Completing the square for LiHeH₂⁶⁺ as a kite

Nuclei 1,2 (charge 1) are at height z = 0, 0.25 from the z axis, at azimuths 0° and 180°; nucleus 3 (charge 3) is at (0,0,0.85); nucleus 4 (charge 2) is at (0,0,−0.6). They are held fixed. An electron in ℝ³, at distances r₁, …, r₄ from them, has H = −½Δ − 1/r₁ − 1/r₂ − 3/r₃ − 2/r₄ in atomic units. We bound its ground energy E from below by an inequality that holds point by point.

Bounds are rounded outwards (lower ones down, upper ones up). Gaps, and the percentages of them closed, come from the printed numbers.

For any real vector field F, ‖∇ψ + Fψ‖² ≥ 0 shows that E is at least the infimum of W = V + ½div F − ½|F|², V being H's potential. With unit vectors uᵢ pointing away from the nuclei, div uᵢ = 2/rᵢ. So F = u₁ + u₂ + 3u₃ + 2u₄ cancels V exactly, but reaches |F| = 7 far away and proves only E ≥ −24.5.

The point group C₂v makes the sites within {1,2} equivalent. The distances are
site | to 1 | to 2 | to 3 | to 4
1 | 0 | 0.5 | 0.886 | 0.65
3 | 0.886 | 0.886 | 0 | 1.45
4 | 0.65 | 0.65 | 1.45 | 0

Keep those cusps but let F = Σ fᵢuᵢ weaken with tᵢ = rᵢ/(rᵢ + 0.6). Then V + ½div F = Σ [(fᵢ − Zᵢ)/rᵢ + ½uᵢ·∇fᵢ], Zᵢ being the charges. Tuning the coefficients, and then searching among round ones nearby, gives
f₁ = 1 − 4.5t₁ − 4t₁² + 0.5t₁t₂ + 4t₁t₃ + 2.5t₁t₄,
f₃ = 3 − t₃ − 2.5t₃² + 2t₃(t₁+t₂),
f₄ = 2 + 2t₄ − t₄² + t₄(t₁+t₂) − 3.5t₄t₃,
and the others by symmetry. Far away every t is 1, so Σ fᵢ = 2×(−0.5) + 3.5 + 1.5 = 4 and W = −8. At some nearer points, in floating point, with W from the two rounded columns before it:
point | all tᵢ | all fᵢ | V + ½div F | ½F² | W
centroid | 0.30 0.30 0.57 0.52 | 0.41 0.41 2.31 2.05 | −8.443 | 0.002 | −8.445
midway 1–2 | 0.29 0.29 0.59 0.50 | 0.43 0.43 2.24 2.02 | −8.356 | 0.026 | −8.382
midway 1–4 | 0.35 0.44 0.66 0.35 | 0.24 −0.15 2.31 2.05 | −7.447 | 0.480 | −7.927
midway 1–3 | 0.42 0.49 0.42 0.63 | −0.14 −0.43 2.90 2.50 | −7.436 | 0.664 | −8.100
midway 3–4 | 0.32 0.32 0.55 0.55 | 0.35 0.35 2.40 2.09 | −8.446 | 1×10⁻⁵ | −8.446
At a nucleus W stays finite, but can depend on the direction of approach: −7.37 ± 0.60 at 1, −7.70 ± 1.26 at 3 and −8.49 ± 0.02 at 4. The lowest value that a search finds is −9.022, at the distances 0.85, 0.85, 0.040, 1.4 from the nuclei. Points prove nothing between them, so interval arithmetic covers space, up to symmetry, with about 60000 boxes, and proves W ≥ −9.03 in all of them and beyond. Hence E ≥ −9.03.

W is concave in the coefficients, so tuning them is a convex problem. The proved floors below come from unrounded coefficients, tuned with a penalty on their size and a margin far away to spare boxes; the last column is the optimum without those, on sample points and uncertified. If ten million boxes give no proof, the penalty is raised, and the table counts only the last try. Gaps are measured from the top of −8.639 ≤ E ≤ −8.621, which 15 Sturmian shells give in 2.0 s.
terms in fᵢ | coefficients | E ≥ | gap/(−E) | boxes | time | optimum
tᵢ | 3 | −12.8 | 48% | 7000 | 0.8 s | −12.7
up to tᵢ² | 6 | −10.4 | 21% | 10000 | 0.7 s | −10.3
up to tᵢ⁴ | 12 | −9.89 | 15% | 90000 | 0.8 s | −9.78
up to tᵢ², tᵢtⱼ | 13 | −8.9 | 3.2% | 900000 | 4.4 s | −8.87
up to tᵢ³, tᵢtⱼ | 16 | −8.81 | 2.2% | 700000 | 4.3 s | −8.80
up to tᵢ⁴, tᵢtⱼ, tᵢ²tⱼ, tᵢtⱼ² | 33 | −8.699 | 0.90% | 3000000 | 16 s | −8.669

From the optimum −10.3, two more powers of tᵢ close 31% of the gap, and the products tᵢtⱼ instead close 85%. Leaving out one product and its symmetric partners lowers the optimum −8.87 to −9.06 for t₁t₃ (0.886 apart), −8.95 for t₁t₄ (0.65 apart) and −8.95 for t₃t₄ (1.45 apart), but widens the fourth row's optimal gap by under a fifth for t₁t₂ (0.5 apart).